A moment bootstrap for the Hubbard model on a chain with four-rings and four sites per cell at n = 1

Spin-½ electrons move on an infinite one-dimensional lattice with sites A, B, C and D in each cell. Each cell's bonds, with the far end's cell offset in brackets, are of five types:
  α: A–C
  β: B–D
  γ: C–D
  δ: A–D(1), D–A(1)
  ζ: C–C(1)
Coordination numbers are 3 for A, 1 for B, and 4 for C and D.

  H = −Σ_bonds t T_ij + Σ_sites (U/2) q_i²,

with T_ij = Σ_σ (c†_iσ c_jσ + h.c.) and q_i = n_i − 1. Here t = 1 and U = 8. There is n = 1 electron per site, and e is the ground-state energy per site. Which families of operators raise the lower bound on e most?

Bounds on e are rounded outwards (lower ones down, upper ones up), and a tiny safety margin can shift even round values. Gaps and percentages come from the rounded bounds.

For any operators O_a, the matrix ⟨O_a† O_b⟩ is positive semidefinite. The expectation values (moments) of a ground state averaged over the symmetries of H, particle–hole included, obey this. So the least energy of all symmetric moments that do, and that have the given density, is a lower bound, which a sum of squares certifies. Sites are named by position, so B1 is site B of cell 1. The equations of motion
  [c↑(A1), H] = −[c↑(D0) + c↑(C1) + c↑(D2)] + 8(n↓(A1) − ½) c↑(A1),
  [c↑(B0), H] = 8(n↓(B0) − ½) c↑(B0) − c↑(D0),
  [c↑(C1), H] = −[c↑(C0) + c↑(A1) + c↑(D1) + c↑(C2)] + 8(n↓(C1) − ½) c↑(C1)
suggest which O to try.

Positive density matrices on single bonds, kept throughout, give e ≥ −1.6091. At that optimum the amplitudes g = ⟨c†_i↑ c_j↑⟩ around site C have Σg² = 4 × 0.4216² ≈ 0.711, above Pauli's limit ⟨n↑⟩(1 − ⟨n↑⟩) = 0.500 × 0.500 ≈ 0.250. Operators are taken from windows: those of radius 0 to 2, counted in bonds, around the sites A0 D1 hold 2, 7 and 14 sites. Taking as O every c_i and c†_i in the largest window gives −1.1395. That optimum has Σg² = 2 × 0.217² + 2 × 0.218² ≈ 0.189. The site is empty, spin up, spin down or doubly occupied with probabilities 0.02496, 0.47504, 0.47504 and 0.02496, for which Cauchy–Schwarz allows 0.47504(√0.02496 + √0.02496)² ≈ 0.047, so no state has these moments. Adding b_iσ = (2n_i,−σ − 1)c_iσ gives −0.5763. With windows of radius 0, 1 and 2 this bound is −1.6091, −0.6749 and −0.5763.

Upper bounds come from trial states. Uncorrelated sites, filled at random so as to minimize just the on-site terms, have energy 0. A Hartree–Fock state in a doubled cell (local spins up to 0.48, hardly any net spin) gives e ≤ −0.3547. Matrix-product states of bond dimension 16, 40 and 100 give e ≤ −0.3793, −0.4066 and −0.4115. A gap is the distance from a lower bound to −0.4115, relative to the energy 0.4115 gained over the uncorrelated sites.

Each round now tries every remaining family and keeps the best. One-site operators fill the window of radius 2, and the others that of radius 1, which has 7 bonds. Here a pair i, j is a bond; S is the spin. Adjoints and all spin components are included. The 3-site ρ is the density matrix of the sites A0 C0 D0, A0 B1 D1 and A0 C0 C1. A ground state also has ⟨[H, O]⟩ = 0, which is tried for number-conserving O of low degree whose equation needs no new moments. Each entry is the rise of the rounded lower bound, in percent of the distance 0.1648 from −0.5763 to the upper bound, and 0 stands for anything under 0.05.
family | new moments at first | round 1 | round 2 | round 3 | round 4 | round 5 | round 6
{n_i, n_i², S_i, c†_i c_j} | 218 | 0.1 | 0 | 0 | 0 | 0 | 0
{c_i c_i, c_i c_j} | 70 | 0 | 0 | 0 | 0 | 0 | 0
q_i c_j | 141 | 9.4 | 0.8 | 0.3 | 0.4 | 0.4 | 1.2
S_i c_j | 161 | 43.1 | kept | kept | kept | kept | kept
c†_i c_j c_j | 135 | 1.9 | 0.7 | 0.4 | 0.5 | 0.6 | kept
S_i S_j | 41 | 0 | 0 | 0 | 0 | 0 | 0
{c†_i b_j, b†_i b_j} | 256 | 0 | 0 | 0 | 0 | 0 | 0
S_i b_j | 161 | 27.9 | 11.2 | kept | kept | kept | kept
q_i b_j | 141 | 9.5 | 0.2 | 0.2 | 0.2 | 0.2 | 0.2
3-site ρ | 114 | 0.1 | 2.3 | 2.1 | kept | kept | kept
⟨[H, O]⟩ = 0 | 0 | 0.2 | 2.2 | 1.3 | 1.3 | kept | kept
Once S_i c_j is in, the gain from 3-site ρ grows from 0.1% to 2.3%. Once S_i c_j is in, the gain from ⟨[H, O]⟩ = 0 grows from 0.2% to 2.2%. Most of what q_i b_j offered in round 1 is also supplied by S_i c_j.

In the ladder each row adds to those above it. The last columns are some uncertified means at one optimum. Sums and limits use their unrounded values.
added | moments | largest matrix | seconds for this solve alone | lower bound | gap | T_ij on α | T_ij on γ | T_ij on δ | T_ij on ζ | S_i·S_j on γ | Σg² | its Cauchy–Schwarz limit
bonds only | 34 | 4 | <0.1 | −1.6091 | 291% | 1.687 | 1.687 | 1.687 | 1.687 | −0.577 | 0.711 | 0.178
c_i | 51 | 14 | <0.1 | −1.1395 | 177% | 0.867 | 0.867 | 0.967 | 0.871 | −0.703 | 0.189 | 0.047
b_i | 96 | 28 | <0.1 | −0.5763 | 40% | 0.624 | 0.567 | 0.648 | 0.589 | −0.408 | 0.088 | 0.100
S_i c_j | 257 | 42 | <0.1 | −0.5053 | 23% | 0.648 | 0.524 | 0.601 | 0.608 | −0.229 | 0.090 | 0.103
S_i b_j | 478 | 56 | 0.1 | −0.4868 | 18% | 0.629 | 0.533 | 0.590 | 0.595 | −0.223 | 0.087 | 0.108
3-site ρ | 566 | 56 | 0.1 | −0.4833 | 17% | 0.639 | 0.520 | 0.589 | 0.594 | −0.216 | 0.087 | 0.109
⟨[H, O]⟩ = 0 | 566 | 56 | 0.2 | −0.4811 | 17% | 0.658 | 0.500 | 0.586 | 0.569 | −0.217 | 0.083 | 0.107
c†_i c_j c_j | 778 | 70 | 0.4 | −0.4801 | 17% | 0.652 | 0.498 | 0.589 | 0.571 | −0.219 | 0.083 | 0.107
q_i c_j | 1018 | 84 | 0.5 | −0.4781 | 16% | 0.652 | 0.497 | 0.588 | 0.569 | −0.224 | 0.082 | 0.107
all the others at once | 2095 | 98 | 3 | −0.4735 | 15% | 0.644 | 0.495 | 0.581 | 0.563 | −0.221 | 0.081 | 0.106
A spin with four neighbours has Σ_j S_i·S_j ≥ −1.5. In the row 'b_i', site C holds a spin with probability 0.888, which allows −1.332, yet the sum is −1.727. The later rows respect this to 0.01 at that site.

From the bound −0.4781 after round 6, leaving out c_i costs 0.1637; b_i costs 0.1352; S_i c_j costs 0.0349; S_i b_j costs 0.0106; 3-site ρ costs 0.0041; ⟨[H, O]⟩ = 0 costs 0.0036; c†_i c_j c_j costs 0.0024; q_i c_j costs 0.0020.

The gap 0.0620 of the best bound splits among the terms of H by the difference of their uncertified means:
term | coefficient per site | mean in the bound | in the best trial state | part of the gap
q_i² on A | 1 | 0.1089 | 0.0868 | −0.0221
q_i² on B | 1 | 0.0399 | 0.0425 | 0.0026
q_i² on C | 1 | 0.1208 | 0.1056 | −0.0152
q_i² on D | 1 | 0.1310 | 0.1126 | −0.0184
T_ij on α bonds | −0.25 | 0.6445 | 0.5502 | 0.0236
T_ij on β bonds | −0.25 | 0.6321 | 0.6747 | −0.0107
T_ij on γ bonds | −0.25 | 0.4954 | 0.4153 | 0.0200
T_ij on δ bonds | −0.5 | 0.5806 | 0.4681 | 0.0563
T_ij on ζ bonds | −0.25 | 0.5631 | 0.4601 | 0.0258
These approximate parts add up to 0.0619.

Result: −0.4735 ≤ e ≤ −0.4115, a gap of 15%. The best mean-field energy found, −0.3547, is too high by 0.0568 to 0.1188.